23 free fermions in a polyomino of 13 squares

· A · · · ·
· B C D · ·
· E F G · ·
H I J K L M

A to M are unit squares. Spinless fermions fill the lowest 23 levels λₙ of the continuum −∇² in their union, which has hard walls. Bound each level and the total energy. Which level is sin πx sin πy?

Bounds are rounded outwards (lower ones down, upper ones up). Gaps and percentages come from the printed bounds.

With area 13, the Li–Yau bound on the sum is 2π×23²/13 ≥ 255.6. Cutting the region into rectangles, and freeing each side that isn't entirely wall, lowers every level. A rectangle's levels are π² times the sum of (half-waves/length)² along x and y:

piece | size | hard on | levels/π²
A | 1×1 | left, right, top | 1 + (1/2)² = 5/4; too high: 1 + (3/2)² = 13/4
BCDEFG | 3×2 | left, right | (1/3)² + 0 = 1/9; (1/3)² + (1/2)² = 13/36; (2/3)² + 0 = 4/9; (2/3)² + (1/2)² = 25/36; 1 + 0 = 1; (1/3)² + 1 = 10/9; 1 + (1/2)² = 5/4; (2/3)² + 1 = 13/9; (4/3)² + 0 = 16/9; 1 + 1 = 2; (4/3)² + (1/2)² = 73/36; (1/3)² + (3/2)² = 85/36; too high: (2/3)² + (3/2)² = 97/36
HIJK | 4×1 | left, bottom | (1/8)² + (1/2)² = 17/64; (3/8)² + (1/2)² = 25/64; (5/8)² + (1/2)² = 41/64; (7/8)² + (1/2)² = 65/64; (9/8)² + (1/2)² = 97/64; (11/8)² + (1/2)² = 137/64; (1/8)² + (3/2)² = 145/64; (3/8)² + (3/2)² = 153/64; too high: (5/8)² + (3/2)² = 169/64
LM | 2×1 | right, bottom, top | (1/4)² + 1 = 17/16; (3/4)² + 1 = 25/16; too high: (5/4)² + 1 = 41/16

Hard partitions raise every level:

piece | size | levels/π²
A, H | 1×1 | 1 + 1 = 2; too high: 1 + 2² = 5
BCDEFGIJK | 3×3 | (1/3)² + (1/3)² = 2/9; (1/3)² + (2/3)² = 5/9; (2/3)² + (1/3)² = 5/9; (2/3)² + (2/3)² = 8/9; (1/3)² + 1 = 10/9; 1 + (1/3)² = 10/9; (2/3)² + 1 = 13/9; 1 + (2/3)² = 13/9; (1/3)² + (4/3)² = 17/9; (4/3)² + (1/3)² = 17/9; 1 + 1 = 2; (2/3)² + (4/3)² = 20/9; (4/3)² + (2/3)² = 20/9; 1 + (4/3)² = 25/9; (4/3)² + 1 = 25/9; (1/3)² + (5/3)² = 26/9; (5/3)² + (1/3)² = 26/9; (2/3)² + (5/3)² = 29/9; (5/3)² + (2/3)² = 29/9; too high: (4/3)² + (4/3)² = 32/9
LM | 2×1 | (1/2)² + 1 = 5/4; 1 + 1 = 2; too high: (3/2)² + 1 = 13/4

Crouzeix–Raviart levels μₙ on triangles of diameter at most h give 1/λₙ ≤ 1/μₙ + (0.1893h)² (Liu). This proves λ₂₅ ≥ 32.4, which lets the Lehmann–Goerisch method turn 24 piecewise polynomial Ritz functions into lower bounds. Level by level, there are four lower bounds and two upper ones:

n | ≥ cut | ≥ enclosing 6×4 box | ≥ Liu | ≥ Lehmann | ≤ Ritz | ≤ partitioned
1 | 1.09 | 0.89 | 2.12 | 2.12905 | 2.12906 | 2.20
2 | 2.62 | 1.71 | 5.12 | 5.15108 | 5.15109 | 5.49
3 | 3.56 | 2.74 | 5.28 | 5.30107 | 5.30108 | 5.49
4 | 3.85 | 3.08 | 7.81 | 7.85636 | 7.85638 | 8.78
5 | 4.38 | 3.56 | 9.52 | 9.59372 | 9.59375 | 10.97
6 | 6.32 | 4.93 | 10.52 | 10.59237 | 10.59240 | 10.97
7 | 6.85 | 5.00 | 11.14 | 11.20038 | 11.20039 | 12.34
8 | 9.86 | 5.82 | 12.31 | 12.38344 | 12.38346 | 14.26
9 | 10.02 | 6.64 | 12.53 | 12.60376 | 12.60378 | 14.26
10 | 10.48 | 6.85 | 14.53 | 14.63112 | 14.63115 | 18.65
11 | 10.96 | 7.47 | 15.41 | 15.50572 | 15.50574 | 18.65
12 | 12.33 | 8.01 | 16.50 | 16.61479 | 16.61481 | 19.74
13 | 12.33 | 9.32 | 18.47 | 18.64320 | 18.64323 | 19.74
14 | 14.25 | 9.93 | 18.65 | 18.80835 | 18.80837 | 19.74
15 | 14.95 | 10.14 | 19.60 | 19.73920 | 19.73921 | 19.74
16 | 15.42 | 10.48 | 20.92 | 21.09617 | 21.09622 | 21.94
17 | 17.54 | 10.96 | 21.31 | 21.52196 | 21.52208 | 21.94
18 | 19.73 | 12.33 | 24.14 | 24.36843 | 24.36867 | 27.42
19 | 20.01 | 12.33 | 25.65 | 25.91666 | 25.91704 | 27.42
20 | 21.12 | 12.40 | 26.19 | 26.47611 | 26.47660 | 28.52
21 | 22.36 | 14.05 | 27.36 | 27.75373 | 27.75417 | 28.52
22 | 23.30 | 14.25 | 28.67 | 29.02463 | 29.02560 | 31.81
23 | 23.59 | 15.42 | 29.71 | 30.10116 | 30.10292 | 31.81

Below, bracketing sums the cut and partitioned columns, and the finer Liu row and the last row sum theirs. The other rows are separate runs. Rows with a polynomial degree use Lehmann–Goerisch and Ritz, on meshes that are plain or graded towards the re-entrant corners. Liu's totals are compared with the last upper bound.

method | size | total ≥ | total ≤ | gap/upper | time
bracketing | 4 and 4 pieces | 286 | 421 | 32% | –
Liu, h = 0.35 | 584 edges | 340.1 | – | 12% | 0.1 s
Liu, h = 0.088 | 9824 edges | 383.4 | – | 0.93% | 1.5 s
degree 2 | 169 functions | 294 | 404 | 27% | 20 ms
degree 3 | 409 functions | 381.5 | 388.1 | 1.7% | 30 ms
degree 3, graded | 715 functions | 383.5 | 387.7 | 1.1% | 50 ms
degree 5, graded | 2941 functions | 387.0124 | 387.0172 | 0.0012% | 0.2 s

The function sin πx sin πy vanishes on every grid line, so 2π² = 19.739… is an exact level. Only the enclosure of λ₁₅ contains it, so it is that level, and simple. It has 13 nodal domains, where Courant's theorem allows 15.